Bazley's bounds for two electrons on a 3-sphere

Two electrons on the surface of a 3-sphere in ℝ⁴ have H = −½(∇₁² + ∇₂²) + V, with V = 10/r along the chord r, for unit radius. For a radius of 10 bohr the energy is E/100 hartree. E is the third level of symmetry ³D°, whose states are functions of r times (x₁y₂ − x₂y₁)(z₁ + z₂) + (x₁z₂ − x₂z₁)(y₁ + y₂).

Bounds are rounded outwards (lower ones down, upper ones up). Gaps and other percentages come from the printed numbers.

Write the state as f(r) times the free state with orbital momenta 1 and 2. On f, H = 11/2 + K + V, and means ⟨…⟩ have the weight r⁴(4 − r²)^(5/2) on [0, 2]. Here Krᵏ = ¼k(k + 10) rᵏ − k(k + 3) rᵏ⁻², so Kr² = −10 + 6r² and Kr⁴ = −28r² + 14r⁴. ⟨Krᵏ⟩ = 0 and ⟨r⟩ = μ = (8192/2079)/π ≈ 1.254254 give ⟨r²⟩ = 5/3, ⟨r³⟩ = (24/13)μ, ⟨r⁴⟩ = 10/3, ⟨r⁵⟩ = (256/65)μ, ⟨r⁶⟩ = 15/2, ⟨r⁷⟩ = (2048/221)μ, ⟨r⁸⟩ = 55/3 and ⟨r⁹⟩ = (98304/4199)μ.

K has eigenfunctions f₀ = 1, f₁ = 1 − (3/5)r² and f₂ = 1 − (7/5)r² + (2/5)r⁴, at 0, 6 and 14, and ⟨f₁²⟩ = ⟨1 − (6/5)r² + (9/25)r⁴⟩ = 1 − 2 + 6/5 = 1/5 and ⟨f₂²⟩ = ⟨1 − (14/5)r² + (69/25)r⁴ − (28/25)r⁶ + (4/25)r⁸⟩ = 1 − 14/3 + 46/5 − 42/5 + 44/15 = 1/15. If P projects on the first n, Schwarz's inequality gives Bazley's V ≥ P(PV⁻¹P)⁻¹P. K plus this smaller operator is an n × n matrix with all other levels untouched, so its levels are lower bounds. V⁻¹ = r/10 needs
⟨f₀|r|f₀⟩ = ⟨r⟩ = μ
⟨f₀|r|f₁⟩ = ⟨r − (3/5)r³⟩ = μ − (72/65)μ = −(7/65)μ
⟨f₁|r|f₁⟩ = ⟨r − (6/5)r³ + (9/25)r⁵⟩ = μ − (144/65)μ + (2304/1625)μ = (329/1625)μ
⟨f₀|r|f₂⟩ = ⟨r − (7/5)r³ + (2/5)r⁵⟩ = μ − (168/65)μ + (512/325)μ = −(3/325)μ
⟨f₁|r|f₂⟩ = ⟨r − 2r³ + (31/25)r⁵ − (6/25)r⁷⟩ = μ − (48/13)μ + (7936/1625)μ − (12288/5525)μ = −(903/27625)μ
⟨f₂|r|f₂⟩ = ⟨r − (14/5)r³ + (69/25)r⁵ − (28/25)r⁷ + (4/25)r⁹⟩ = μ − (336/65)μ + (17664/1625)μ − (57344/5525)μ + (393216/104975)μ = (2091/30875)μ.
Normalized, V⁻¹ ≈ [[0.1254, −0.03020, −0.004484], [−0.03020, 0.1270, −0.03551], [−0.004484, −0.03551, 0.1274]], which is inverted before rounding.
For n = 3, inverting and adding K gives [[8.5604, 2.2998, 0.9421], [2.2998, 15.1594, 2.6333], [0.9421, 2.6333, 22.6153]], with third eigenvalue 23.625 < 24, so E − 11/2 ≥ 23.624.

Rayleigh–Ritz in the same functions gives upper bounds. Here are the bounds on E − 11/2, with gaps relative to V's shift of this level, about 9.72.
n | lower | upper | gap
3 | 23.624 | 25.678 | 21%
4 | 23.670 | 23.764 | 0.97%
8 | 23.7140 | 23.7200 | 0.062%
16 | 23.71823 | 23.71867 | 0.0045%
32 | 23.718588 | 23.718619 | 0.00032%
The last step divides the gap by 0.0045/0.00032 ≈ 14 ≈ 2^3.8, and 92% of the rest is the lower bound's, measured from the middle of the final enclosure. Even functions miss the cusp f′(0)/f(0) = 5/2. Inner projections and Rayleigh–Ritz on 8 powers of r, odd ones included (30 ms), give 23.71861655590 ≤ E − 11/2 ≤ 23.71861655592. Altogether 29.21861655590 ≤ E ≤ 29.21861655592.